Young-diagram inequalities for an SU(5) strip with three sites, one triangle and one square per cell

For each n ∈ ℤ, the sites aₙ, bₙ and cₙ have five states (colours), P swaps two sites, and

H = Σₙ [2 [P(aₙ, bₙ) + P(bₙ, bₙ₊₁)] + 3 [P(aₙ, cₙ) + P(cₙ, aₙ₊₁) + P(aₙ, aₙ₊₁)]].

Bound the ground-state energy per cell, e, in exact rationals.

Bounds are rounded outwards (lower ones down, upper ones up), but values after ≈ are rounded to the nearest. The gap and percentages come from the printed bounds.

Averaged over n, let x = ⟨P(aₙ, bₙ)⟩, y = ⟨P(aₙ, cₙ) + P(cₙ, aₙ₊₁)⟩/2, z = ⟨P(aₙ, aₙ₊₁)⟩ and u = ⟨P(bₙ, bₙ₊₁)⟩, so that e = 2x + 6y + 3z + 2u. A block here is two groups of sites, with one coupling inside each and one between them. The sum P(A) of all swaps in a group equals Σ(column − row) over the boxes of its Young diagram, which has at most five rows and is written by row lengths. The swaps across are P(A; B) = P(A ∪ B) − P(A) − P(B), and α⊗β → γ gives the diagrams of A, B and A ∪ B. A block's lowest level, averaged over its images under the lattice's symmetries, is a linear inequality on the means, and a linear program combines these.

Single bonds give x ≥ −1, y ≥ −1, z ≥ −1 and u ≥ −1, so e ≥ −2 − 6 − 3 − 2 = −13. Such blocks of three, four or five gain nothing in x, y, z and u alone.

Blocks of up to six sites:
- P(a₁, c₁, b₂, c₂, a₃; a₂) is least for [2111]⊗[1] → [21111], at −9 + 5 = −4, so x + 2y + 2z ≥ −4 (the last optimum had −5).
- 2P(a₁, a₂; c₁) − P(a₁, a₂) is least for [11]⊗[1] → [111], at 2(−3 + 1) − (−1) = −3, tied with [2]⊗[1] → [21], so 4y − z ≥ −3.
Then e = (1/5)x + (9/5)(x + 2y + 2z) + (3/5)(4y − z) + 2u ≥ −1/5 − 36/5 − 9/5 − 2 = −56/5 = −11.2. An optimal point is x = −1, y = −9/10, z = −3/5, u = −1.

Bring in the uncoupled p = ⟨P(bₙ, cₙ) + P(cₙ, bₙ₊₁)⟩/2 and q = ⟨P(bₙ, bₙ₊₂)⟩, which must cancel in the end:
- P(b₁, b₂, c₂, a₃; a₂, b₃) − P(a₂, b₃) is least for [1111]⊗[2] → [21111], at (−9 + 6 − 1) − 1 = −5, tied with [211]⊗[11] → [21111], [211]⊗[2] → [2211] and [22]⊗[2] → [222], so 2x + y + z + u + p + q ≥ −5.
- 2P(b₁, c₁; a₁) − P(b₁, c₁) is least for [11]⊗[1] → [111], at 2(−3 + 1) − (−1) = −3, tied with [2]⊗[1] → [21], so 2x + 2y − p ≥ −3.
- 2P(b₁, b₃; b₂) − P(b₁, b₃) is least for [11]⊗[1] → [111], at 2(−3 + 1) − (−1) = −3, tied with [2]⊗[1] → [21], so 4u − q ≥ −3.
Then e = (58/33)(x + 2y + 2z) + (2/33)(2x + y + z + u + p + q) + (2/33)(2x + 2y − p) + (19/33)(4y − z) + (56/33)u + (2/33)(4u − q) ≥ −232/33 − 10/33 − 2/11 − 19/11 − 56/33 − 2/11 = −367/33 ≈ −11.1212. An optimal point is x = −20/33, y = −31/33, z = −25/33, u = −1, p = −1/11, q = −1.

Bring in the uncoupled r = ⟨P(cₙ, cₙ₊₁)⟩, which must cancel in the end:
- 3P(c₁, b₂, c₂; a₂) − P(c₁, b₂, c₂) is least for [111]⊗[1] → [1111], at 3(−6 + 3) − (−3) = −6, tied with [21]⊗[1] → [211] and [3]⊗[1] → [31], so 3x + 6y − 2p − r ≥ −6.
- P(c₁, a₂, b₂, a₃, c₃; c₂) is least for [2111]⊗[1] → [21111], at −9 + 5 = −4, so 2y + p + 2r ≥ −4.
Then e = (158/91)(x + 2y + 2z) + (6/91)(2x + y + z + u + p + q) + (4/91)(3x + 6y − 2p − r) + (7/13)(4y − z) + (2/91)(2y + p + 2r) + (152/91)u + (6/91)(4u − q) ≥ −632/91 − 30/91 − 24/91 − 21/13 − 8/91 − 152/91 − 18/91 = −1011/91 ≈ −11.1099. An optimal point is x = −50/91, y = −86/91, z = −71/91, u = −1, p = −16/91, q = −1, r = −88/91.

All two-group blocks of up to six among seven consecutive sites (ordered a₁, b₁, c₁, a₂, …), with 13 unknowns, give e ≥ −11.1039 from 11 inequalities, a separate certificate that is not printed. The uncoupled p, q and r were picked with hindsight, by trying subsets of the means in this program's certificate.

From above, take products of antisymmetrized blocks. A swap is −1 inside one, and between blocks its mean is the chance of equal colours. Periods of 1, 2, 3 and 4 cells were searched.
- Single sites, repeated every two cells: give colour 1 to a₁, b₂, colour 2 to b₁, c₁, c₂ and colour 3 to a₂. Then x = 0, y = 0, z = 0 and u = 0, so e ≤ 0.
- Pairs, repeated every four cells: antisymmetrize b₁b₂ in colours {1, 2}, c₁a₂ in colours {1, 3}, c₂a₃ in colours {2, 4}, b₃b₄ in colours {3, 5}, c₃a₄ in colours {1, 3} and c₄a₅ in colours {4, 5}. Then x = (2×0 + 2×1/4)/4 = 1/8, y = (−4×1 + 4×0)/8 = −1/2, z = 0 and u = (−2×1 + 2×0)/4 = −1/2, so e ≤ −15/4 = −3.75.
- Up to five sites, repeated every four cells: antisymmetrize a₁b₁c₁a₂b₂ in a singlet, c₂a₃c₃a₄c₄ in a singlet and b₃b₄ in colours {1, 2}. Then x = (−2×1 + 2×1/5)/4 = −2/5, y = (−6×1 + 2×1/5)/8 = −7/10, z = (−2×1 + 2×1/5)/4 = −2/5 and u = (−2×1 + 2×1/5)/4 = −2/5, so e ≤ −7.

Numerically, weighted clusters of 7 sites certify e ≥ −10.841 (0.2 s for the best cluster tried), and a matrix-product state of bond dimension 32 certifies e ≤ −7.787 (14 s). The gap between the rational bounds −11.1039 (from all two-group blocks) and −7 is 4.104, about 40% of the best upper bound's depth below the infinite-temperature energy of 2.6.

The matrix-product state has x = −0.615, y = −0.740, z = −0.427, u = −0.418, p = −0.189, q = 0.329 and r = −0.214 (uncertified).

With coupling J on the x and u bonds, e = Jx + 6y + 3z + Ju. Leaving out the uncoupled pairs, the inequalities above give:

J | optimal x, y, z, u | e ≥
0 to 9/5 | 0, −1, −1, −1 | −9 − J
9/5 to 12 | −1, −9/10, −3/5, −1 | −36/5 − 2J